A trapped atom with Weyl spin–orbit coupling

A spin-½ particle in three continuum dimensions has H = ½p² + ½r² + 0.25σ·p, with Pauli matrices σ and ħ = m = 1. Enclose E, the third level of total angular momentum J = 3/2.

Bounds, including intermediate ones, are rounded outwards (lower ones down, upper ones up). Relative gaps and percentages come from the printed numbers.

The oscillator states (n, ℓ) in this sector have ℓ = 1 or 2, and energy 2n + ℓ + 3/2. The term in σ·p joins (n, 1) to (n, 2), with the squared element 0.0625(n + 5/2), and (n, 2) to (n + 1, 1), with 0.0625(n + 1). The sector is a chain with energies aᵢ and bonds bᵢ from i to i + 1:
i | n, ℓ | aᵢ | bᵢ²
0 | 0, 1 | 2.5 | 5/32
1 | 0, 2 | 3.5 | 0.0625
2 | 1, 1 | 4.5 | 7/32
3 | 1, 2 | 5.5 | 0.125
4 | 2, 1 | 6.5 | 9/32
5 | 2, 2 | 7.5 | 0.1875
6 | 3, 1 | 8.5 | 0.34375
7 | 3, 2 | 9.5 | 0.25

Cutting the chain gives upper bounds. For lower bounds, Cauchy–Schwarz trades each bond b of the tail for shifts −w and −b²/w of its two sites. If the tail then stays above ε, there are at most as many levels below ε as negative pivots dᵢ = aᵢ − ε − bᵢ²/dᵢ₊₁.

Keep 3 sites, with w alternating between 0.21 and 0.066 from b₂ on. Site 3 becomes 5.5 − 0.066 − (7/32)/0.21 ≥ 4.39, and site 4 becomes 6.5 − 0.21 − 0.125/0.066 ≥ 4.39. Every two sites these rise by 1.7 and 1.1. At ε = 4.36:
  d₂ = 0.14 − 0.21 ≈ −0.0700
  d₁ = −0.86 + 0.0625/0.0700 ≈ 0.0329
  d₀ = −1.86 − (5/32)/0.0329 ≈ −6.6
With two negative pivots, E ≥ 4.36. The plain cut at ε = 4.57 has
  d₂ = −0.07
  d₁ = −1.07 + 0.0625/0.0700 ≈ −0.177
  d₀ = −2.07 + (5/32)/0.177 ≈ −1.2
With three negative pivots, E ≤ 4.57.

Keep 6 sites, with w alternating between 0.047 and 0.068 from b₅ on. Site 6 becomes 8.5 − 0.068 − 0.1875/0.047 ≥ 4.4426382, and site 7 becomes 9.5 − 0.047 − 0.34375/0.068 ≥ 4.3978529. Every two sites these rise by 0.67 and 1.1. At ε = 4.3736690:
  d₅ = 3.126331 − 0.047 ≈ 3.079331
  d₄ = 2.126331 − (9/32)/3.079331 ≈ 2.034996226
  d₃ = 1.126331 − 0.125/2.034996226 ≈ 1.0649058247
  d₂ = 0.126331 − (7/32)/1.0649058247 ≈ −0.0790862256
  d₁ = −0.873669 + 0.0625/0.0790862256 ≈ −0.083392317
  d₀ = −1.873669 + (5/32)/0.083392317 ≈ 0.0000048
With two negative pivots, E ≥ 4.3736690. The plain cut at ε = 4.3736752 has
  d₅ = 3.1263248
  d₄ = 2.1263248 − (9/32)/3.1263248 ≈ 2.036362938
  d₃ = 1.1263248 − 0.125/2.036362938 ≈ 1.0649408504
  d₂ = 0.1263248 − (7/32)/1.0649408504 ≈ −0.0790856694
  d₁ = −0.8736752 + 0.0625/0.0790856694 ≈ −0.08339296
  d₀ = −1.8736752 + (5/32)/0.08339296 ≈ −0.000016
With three negative pivots, E ≤ 4.3736752.

In exact arithmetic, with gaps relative to the oscillator energy 1:
sites | first w | lower | upper | relative gap | seconds
3 | 0.21 | 4.36 | 4.57 | 0.21 | 0.04
4 | 0.062 | 4.3735 | 4.3825 | 0.0090 | 0.04
5 | 0.092 | 4.37366 | 4.37406 | 4.0e-4 | 0.04
6 | 0.047 | 4.3736690 | 4.3736752 | 6.2e-6 | 0.04
8 | 0.042 | 4.37366912279 | 4.37366912364 | 8.5e-10 | 0.04

The eigenstate's weights on sites 0 to 5 are about 0.00342, 0.07678, 0.76721, 0.14799, 0.00447 and 1.3e-4 (uncertified). Second-order perturbation theory from site 2 gives 4.5 + 0.0625/1 − (7/32)/1 ≈ 4.3438, which is below the best lower bound by 3.0% of 1.

The lowest level at four values of J:
J | without σ·p | lower | upper
1/2 | 1.5 | 1.41138 | 1.41139
3/2 | 2.5 | 2.35929 | 2.35930
5/2 | 3.5 | 3.31125 | 3.31126
7/2 | 4.5 | 4.26643 | 4.26644
Of these, J = 1/2 is the lowest.